9 repelling beads joined by 8 springs into a tree

Classical beads a to i move in a plane. Each of the springs ab, bc, bi, cd, de, ef, fg, fh has the energy r²/2, and each of the 36 pairs of beads adds 1/r, r being their distance. Springs can cross. Enclose the lowest energy E₀.

Bounds are rounded outwards (lower ones down, upper ones up), the best c down, and energies in other dimensions up. Unless stated otherwise, gaps come from the printed bounds.

For any w > 0, 1/r ≥ m(w) − wr²/2 with m = (3/2)w^(1/3), and equality at w = 1/r³. Giving each pair a weight w leaves Σ m(w) plus a quadratic form in the positions, with the matrix Ω = L − L(w), where L is the springs' graph Laplacian and L(w) that of the weights. So Ω ⪰ 0 proves E₀ ≥ Σ m(w).

Equal weights. The degrees are 1, 3, 2, 2, 2, 3, 1, 1, 1, and det(λ − L) = λ(λ − 1)²(λ − 3)(λ² − 5λ + 3)(λ³ − 6λ² + 8λ − 1). Its lowest nonzero root, 0.1392, must cover the eigenvalue 9w of L(w), so w = 0.01546 (rounded down) and E₀ ≥ 13.45.

Paths. There are 8, 9, 6, 5, 4, 4 pairs at graph distances D = 1, 2, 3, 4, 5, 6. Try w = c/D³. By Cauchy–Schwarz a pair's r² is at most D times the sum of r² along a shortest path, so it loads each spring there by c/D², shared equally among such paths. The loads, divided by c, are
bc ef: 1 + 3/4 + 3/9 + 3/16 + 4/25 + 4/36 = 2.5419
cd de: 1 + 2/4 + 4/9 + 5/16 + 4/25 + 4/36 = 2.5281
ab bi fg fh: 1 + 2/4 + 1/9 + 1/16 + 1/25 + 2/36 = 1.7692
Loads up to 1 keep Ω ⪰ 0, so c ≈ 0.3934. The unrounded c gives m ≈ 1.0991, 0.5495, 0.3664, 0.2748, 0.2198, 0.1832 and E₀ ≥ 18.92. Testing Ω directly allows c = 0.432, for 19.52.

Free weights. E is convex in the Gram matrix of the beads, so its minimum in 8 dimensions is easy to find, and its unrounded distances give the best w, here rounded down.
pairs | D | r | w | m | r in 2D
ab bi fg fh | 1 | 1.205 | 0.571 | 1.24443 | 1.21
bc ef | 1 | 1.422 | 0.347 | 1.05407 | 1.42
cd de | 1 | 1.387 | 0.375 | 1.08169 | 1.39
ac ci eg eh | 2 | 2.383 | 0.0738 | 0.62918 | 2.38
ai gh | 2 | 1.845 | 0.159 | 0.81263 | 1.84
bd df | 2 | 2.809 | 0.0451 | 0.53393 | 2.81
ce | 2 | 2.773 | 0.0468 | 0.54055 | 2.77
ad dg dh di | 3 | 3.701 | 0.0197 | 0.40512 | 3.70
be cf | 3 | 4.195 | 0.0135 | 0.35717 | 4.20
ae cg ch ei | 4 | 5.055 | 0.00773 | 0.29659 | 5.06
bf | 4 | 5.617 | 0.00564 | 0.26700 | 5.62
af bg bh fi | 5 | 6.459 | 0.00371 | 0.23221 | 6.46
ag ah gi hi | 6 | 7.286 | 0.00258 | 0.20573 | 7.17–7.40
Ω has the diagonal 0.16, 1.439, 1.055, 1.081, 1.055, 1.439, 0.16, 0.16, 0.16, and exact elimination finds only the positive pivots 0.160, 0.288, 0.303, 0.285, 0.200, 0.140, 0.0005, 0.0002. So E₀ ≥ 20.5395. Weights of 14 digits (<0.01 s) give 20.54761, and with the best of 150 descents in 2D,
20.54761 ≤ E₀ ≤ 20.54783.

Relative to the upper bound, the gap is 35% with equal weights, 7.9% with paths, 5.0% with the best c and 0.0011% with free weights. The relaxed optimum spans 3 dimensions (numerically), with Σx² = 71.0, 1.70, 1.70 along its principal axes. The trial has Σx² = 71.0, 3.40. Of the gap, from unrounded values, under 0.1% is the quadratic form Ω, and the tangents lose over 99.9%, led by the row of ag (99.9%). The best energies found in 1D (26.0649) and in 3D (20.5477) obey the same bound.